Lowest level of an octomino with free and hard walls

· A · ·
B C D E
F G H ·

In the union of these 8 unit squares, a particle has the energy ∫|∇ψ|² + ∮αψ², so that ∂ψ/∂n + αψ = 0 on the boundary. Here α = ∞ (hard, ψ = 0) along the bottom of FGH, the top of B and the top of DE; and α = 0 (free, or Neumann) on every other wall. Bound the lowest eigenvalue λ, in the continuum. Then bound the probabilities of some well-occupied squares.

Bounds, including those on probabilities, are rounded outwards (lower ones down, upper ones up). Gaps and the probabilities' ranges come from the printed bounds.

Along a straight run of squares, the energy per unit probability is at least the lowest level of an interval with the same length and end coefficients.

direction | runs | length | α at the ends | level ≥
along x | A | 1 | 0, 0 | 0
along x | BCDE | 4 | 0, 0 | 0
along x | FGH | 3 | 0, 0 | 0
along y | ACG | 3 | 0, ∞ | 0.274
along y | BF, DH | 2 | ∞, ∞ | 2.467
along y | E | 1 | 0, ∞ | 2.467

No square's two runs are cheaper than A's, so slicing gives λ ≥ 0.274.

From above, try a piecewise bilinear ψ with these corner values:

 · −3 −3  ·  ·
 0  0  0  0  0
 6  6  6  6  6
 0  0  0  0  ·

Summed over A to H, ∫|∇ψ|² = (54 + 216 + 216 + 216 + 216 + 216 + 216 + 216)/6 = 261 and ∫ψ² = (108 + 432 + 432 + 432 + 432 + 432 + 432 + 432)/36 = 87. So λ ≤ 3.

Hersch's method gives each shared edge its own number p, and adds p∫ψ² over that edge to the energy on one side and −p∫ψ² on the other, which changes nothing in total. Each square then separates into intervals with these Robin coefficients at their ends (α at walls), and λ is at least the lowest square's level. The table gives each interval's two coefficients and its ground state, with rounded constants and coordinates measured within the square, and adds up the exact levels, each rounded down.

square | x ends: ground state | y ends: ground state | level ≥
A | (0, 0): 1 | (1.2, 0): cos(0.918(1−y)) | 0.842
B | (0, −1.5): cosh(1.62x) | (0.7, ∞): sin(1.92(1−y)) | −2.631 + 3.687 = 1.056
C | (1.5, 1.6): cos(1.56x − 0.77) | (0.7, −1.2): cosh(1.26y + 0.63) | 2.440 − 1.580 = 0.860
D | (−1.6, 1): cosh(1.63(1−x) + 0.71) | (0.6, ∞): sin(1.88(1−y)) | −2.656 + 3.533 = 0.877
E | (−1, 0): cosh(1.20(1−x)) | (0, ∞): cos(πy/2) | −1.440 + 2.467 = 1.027
F | (0, 0): 1 | (∞, −0.7): sin(0.921y) | 0.847
G | (0, 0.1): cos(0.311x) | (∞, −0.7): sin(0.921y) | 0.096 + 0.847 = 0.943
H | (−0.1, 0): cosh(0.322(1−x)) | (∞, −0.6): sin(1.05y) | −0.104 + 1.108 = 1.004

Hence λ ≥ 0.842, set by A. Subdividing tightens this. Each row below uses the optimal p on its grid for the lower bound, and Rayleigh–Ritz with piecewise biquadratic functions for the upper one. Graded parts grow as 1:3:5:… from both ends.

parts per side | numbers p | functions | lower | upper | gap/upper | time
1 | 9 | 32 | 0.857 | 1.632 | 47% | 8 ms
2 equal | 50 | 130 | 0.961 | 1.529 | 37% | 20 ms
4 graded | 228 | 518 | 1.128 | 1.395 | 19% | 30 ms
8 graded | 968 | 2062 | 1.225 | 1.343 | 8.8% | 0.1 s
16 graded | 3984 | 8222 | 1.272 | 1.323 | 3.9% | 0.5 s

Add a potential ±v where the ground state has probability P. As a trial state it gives λ(±v) ≤ λ ± vP, so with λ ≤ 1.323, Hersch's lower bounds on λ(+v) and λ(−v) confine P.

place | v | λ(+v) ≥ | λ(−v) ≥ | proved range of P | best trial state
A | 1 | 1.925 | 0.379 | 60.2% to 94.4% | 82.5%
C | 2 | 1.414 | 0.965 | 4.5% to 17.9% | 9.8%